Two electrons in Li₂He₄¹²⁺, with neighbouring nuclei 0.4 bohr apart

Nuclei of charges 3, 3, 2, 2, 2 and 2 are fixed at the corners ±x, ±y and ±z of a regular octahedron of edge 0.4 bohr. In atomic units and in the continuum, an electron has h = −∇²/2 − Σ Zₖ/rₖ. Bound the lowest level E of H = h₁ + h₂ + 1/r₁₂.

Final and intermediate bounds are rounded outwards (lower ones down, upper ones up). Gaps come from the printed bounds.

1. The united atom. Sharing the kinetic energy and the repulsion as 3/14, 3/14, 1/7, 1/7, 1/7, 1/7 makes H an average of ions of charge 14. Their bare ground state has ⟨r₁₂⟩ = 5/32, so Bazley's projection gives E ≥ −196 + min(32/5, 147/2) = −189.6.

2. The two lowest levels e₁ and e₂ of h. With K = (κ² − ∇²)/2, each 1/rₖ is K/κ on e^(−κrₖ) and at most K/(2κ) on its K-orthogonal complement (Coulomb Sturmians). In K's inner product their normalized overlap is S = (1 + κd)e^(−κd) at distance d. So h's nth level is at least −κ²/2 if Σ Zₖ + λₙ ≤ 2κ, where λₙ is the nth largest eigenvalue of SₖₗZₗ.
At κ = 8.90, S is at most 0.1297 (d = 0.4) and 0.0393 (d = 0.4√2), and λ₁ is at most the largest row sum with the weights 1, 1, 0.65, 0.65, 0.65, 0.65:
nuclei 1 and 2: 3 + 5.2·0.1297 + 3·0.0393 ≤ 3.793
nuclei 3, 4, 5 and 6: 2 + (8.6·0.1297 + 1.3·0.0393)/0.65 ≤ 3.795
As 14 + 3.795 ≤ 2·8.90, e₁ ≥ −8.90²/2 ≥ −39.61.
At κ = 8.44, S, rounded up by less than 0.001, is 0.150 and 0.049, and by interlacing λ₂ is at most the largest absolute row sum after subtracting 0.149 from every S:
nuclei 1 and 2: 3·0.851 + 8·0.001 + 3·0.101 = 2.864
nuclei 3, 4, 5 and 6: 2·0.851 + 10·0.001 + 2·0.101 = 1.914
As 14 + 2.864 ≤ 2·8.44, e₂ ≥ −35.62. Without repulsion, E ≥ −2·39.61 = −79.22.

3. Projecting on the unknown orbital. With Δ = e₂ − e₁, the dipole sum rule limits each coordinate's variance in h's ground state to 1/(2Δ), so ⟨r₁₂⟩ ≤ √(3/Δ) for two electrons in it. Bazley's bound 2e₁ + min(√(Δ/3), Δ) rises with both levels, so their lower bounds may stand in.
E ≥ −2·39.61 + min(√(3.99/3), 3.99) ≥ −78.07.

4. A trial state. Put both electrons in (1 + s)e^(−s) at the centre of charge, with s = 6.4r. Its kinetic energy is (3/14)·6.4², its self-repulsion is (5373/12544)·6.4, and its potential is 6.4·v(s), with v = 1/s − (1/s + 19/14 + 5s/7 + s²/7)e^(−2s).
Charge 14 at distance 0.4√(1/2): s ≤ 1.8102 and v ≥ 0.45415.
So E ≤ (3/7)·6.4² − 12.8·(14·0.45415) + (5373/12544)·6.4 ≤ −61.08.

Result: −78.07 ≤ E ≤ −61.08. Relative to the trial state's total binding, 61.08, the gaps are 210% (united atom), 29.7% (no repulsion) and 27.8% (sum rule). A Gaussian basis gives e₁ ≈ −32.80 and e₂ ≈ −21.28 (uncertified), with which step 3 would give −63.64.

Second case. Nuclei of charges 3, 3, 2, 2, 2 and 2 are fixed at the corners ±x, ±y and ±z of a regular octahedron of edge 0.6 bohr.

1. The united atom. As in the last case.

2. The two lowest levels e₁ and e₂ of h.
At κ = 8.56, S is at most 0.0361 (d = 0.6) and 0.0058 (d = 0.6√2), and λ₁ is at most the largest row sum with the weights 1, 1, 0.23, 0.23, 0.23, 0.23:
nuclei 1 and 2: 3 + 1.84·0.0361 + 3·0.0058 ≤ 3.084
nuclei 3, 4, 5 and 6: 2 + (6.92·0.0361 + 0.46·0.0058)/0.23 ≤ 3.098
As 14 + 3.098 ≤ 2·8.56, e₁ ≥ −8.56²/2 ≥ −36.64.
At κ = 8.50, S, rounded up by less than 0.001, is 0.038 and 0.007, and by interlacing λ₂ is at most the largest absolute row sum after subtracting 0.037 from every S:
nuclei 1 and 2: 3·0.963 + 8·0.001 + 3·0.031 = 2.99
nuclei 3, 4, 5 and 6: 2·0.963 + 10·0.001 + 2·0.031 = 1.998
As 14 + 2.99 ≤ 2·8.50, e₂ ≥ −36.13. Without repulsion, E ≥ −2·36.64 = −73.28.

3. Projecting on the unknown orbital.
E ≥ −2·36.64 + min(√(0.51/3), 0.51) ≥ −72.87.

4. A trial state. Put both electrons in (1 + s)e^(−s) at the centre of charge, with s = 4.8r. Its kinetic energy is (3/14)·4.8², its self-repulsion is (5373/12544)·4.8, and its potential is 4.8·v(s), with v = 1/s − (1/s + 19/14 + 5s/7 + s²/7)e^(−2s).
Charge 14 at distance 0.6√(1/2): s ≤ 2.0365 and v ≥ 0.42471.
So E ≤ (3/7)·4.8² − 9.6·(14·0.42471) + (5373/12544)·4.8 ≤ −45.15.

Result: −72.87 ≤ E ≤ −45.15. Relative to the trial state's total binding, 45.15, the gaps are 320% (united atom), 62.3% (no repulsion) and 61.4% (sum rule). A Gaussian basis gives e₁ ≈ −24.48 and e₂ ≈ −18.33 (uncertified), with which step 3 would give −47.53.